Bounds on ground-state correlations in the ionic t–V model on the decorated diamond lattice at n = 1/3

Spinless fermions move on an infinite three-dimensional lattice with sites A, B, C, D, E and F in each cell. Each cell's bonds, with the far end's cell offset in brackets, are A–C, B–C, B–D, B–E, B–F, D–A(1,0,0), E–A(0,1,0), F–A(0,0,1). Coordination numbers are 4 for A and B, and 2 for C, D, E and F.

  H = Σ_bonds [−t T_ij + V n_i n_j] + Σ_sites ε n_i,

with T_ij = c†_i c_j + h.c. and n_i = c†_i c_i. Here t = 1 and V = 3; ε = 2 on A and B; ε = −2 on C, D, E and F. There are n = 1/3 fermions per site, or 2 per cell, and e is the ground-state energy per site. What can be proved about ⟨n(A000)⟩ and ⟨n(A000) n(C000)⟩ and about other local means, in any ground state averaged over the translations and point symmetries of H? Sites are named by position, so B100 is site B of cell (1,0,0).

Bounds and proved ranges are rounded outwards (lower ends down, upper ends up). Percentages and ratios come from the printed numbers.

The state's expectation values (moments) have the given density, and obey four more kinds of constraint. Minimizing and maximizing a mean over all symmetric moments that do so is a semidefinite program, whose dual certifies the range.

Positivity: ⟨O†O⟩ ≥ 0 for every O on one bond, and for all linear combinations of the following. Operators are taken from windows: those of radius 0 to 5, counted in bonds, around the site A000 hold 1, 5, 9, 21, 33 and 69 sites. The largest supplies c_i. That of radius 4 supplies n_i; c†_i c_j; c_i c_j; ñ_i c_j. Here a pair i, j is a bond; ñ_i = n_i − ½. Adjoints are included. Positivity is also imposed for all O on the sites A000 B000 C000 D000 E000 F000 A001. These involve 672 moments and give e ≥ −0.8758.

Energy: a ground state lies below every trial state. Uncorrelated sites, filled at random so as to minimize just the on-site terms, have energy −2/3. A Hartree–Fock state with about equal densities on equivalent sites gives e ≤ −0.8442. Separate rods holding 7/8 of the bonds, in matrix-product states of bond dimension 50, give e ≤ −0.8234. So the moments' energy is held below −0.8442.

Stationarity: ⟨[H, O]⟩ = 0 for every number-conserving O. A search among O of low degree gave 14 independent equations with no new moments, raising the bound to −0.8753. An example follows.
O = c†_i c_j − h.c., with i = C100, j = A100, gives after merging equivalent terms
  −2⟨n(A100)⟩ + 2⟨n(C100)⟩ − ⟨T(A100,B100)⟩ − 4⟨T(A100,C100)⟩ + 3⟨T(D000,C100)⟩ + 3⟨n(A100) T(B100,C100)⟩ − 9⟨n(D000) T(A100,C100)⟩ = 0.
Without stationarity, the moments found at the lowest and highest ⟨n(A000)⟩ make it 0.76 and −0.67.

Stability: the state is a ground state of H − μN for some chemical potential μ, so ⟨O†[H − μN, O]⟩ ≥ 0. This is imposed for linear combinations of one-site operators from the window of radius 4. Since μ is unknown, they have to conserve N. For Hermitian O it is the sum rule ⟨[O, [H, O]]⟩ ≥ 0:
  O = n(A000) gives 4⟨T(A000,C000)⟩ ≥ 0.

The table has the proved ranges as constraints are added, and then as some are weakened again.
constraints | ⟨n(A000)⟩ | ⟨n(A000) n(C000)⟩ | seconds
single bonds and energy | 0.010 to 0.568 | 0.0000 to 0.0457 | <0.1
positivity and energy | 0.036 to 0.179 | 0.0001 to 0.0222 | 13
+ stationarity | 0.068 to 0.126 | 0.0028 to 0.0164 | 11
+ stability | 0.068 to 0.126 | 0.0028 to 0.0164 | 11
no energy ceiling | 0.000 to 0.721 | 0.0000 to 0.3334 | 8
no energy ceiling and no stability | 0.000 to 0.761 | 0.0000 to 0.3334 | 7
For ⟨n(A000)⟩, stationarity narrows the range by 59%. With no ceiling it is 12 times as wide, and there stability cuts 5.3% of the range. For ⟨n(A000) n(C000)⟩, stationarity narrows the range by 38%. With no ceiling it is 25 times as wide.

With all constraints, the proved ranges are these, beside uncertified values.
mean | bonds apart | proved range | best trial state
⟨n(A000)⟩ | 0 | 0.068 to 0.126 | 0.069
⟨n(C000)⟩ | 0 | 0.437 to 0.466 | 0.466
⟨T(A000,C000)⟩ | 1 | 0.224 to 0.289 | 0.251
⟨T(C000,D000)⟩ | 2 | 0.138 to 0.302 | 0.300
⟨T(A000,B000)⟩ | 2 | −0.027 to 0.080 | 0.029
⟨n(A000) n(C000)⟩ | 1 | 0.0028 to 0.0164 | 0.0163
⟨n(A000) n(B000)⟩ | 2 | 0.001 to 0.034 | 0.005
⟨n(C000) n(D000)⟩ | 2 | 0.147 to 0.336 | 0.194

The ranges prove, for instance, ⟨n(C000)⟩ > ⟨n(A000)⟩ and ⟨n(C000) n(D000)⟩ > ⟨n(A000) n(B000)⟩. The energy itself is known to 18% of the 0.1775 gained over the uncorrelated sites: −0.8753 ≤ e ≤ −0.8442.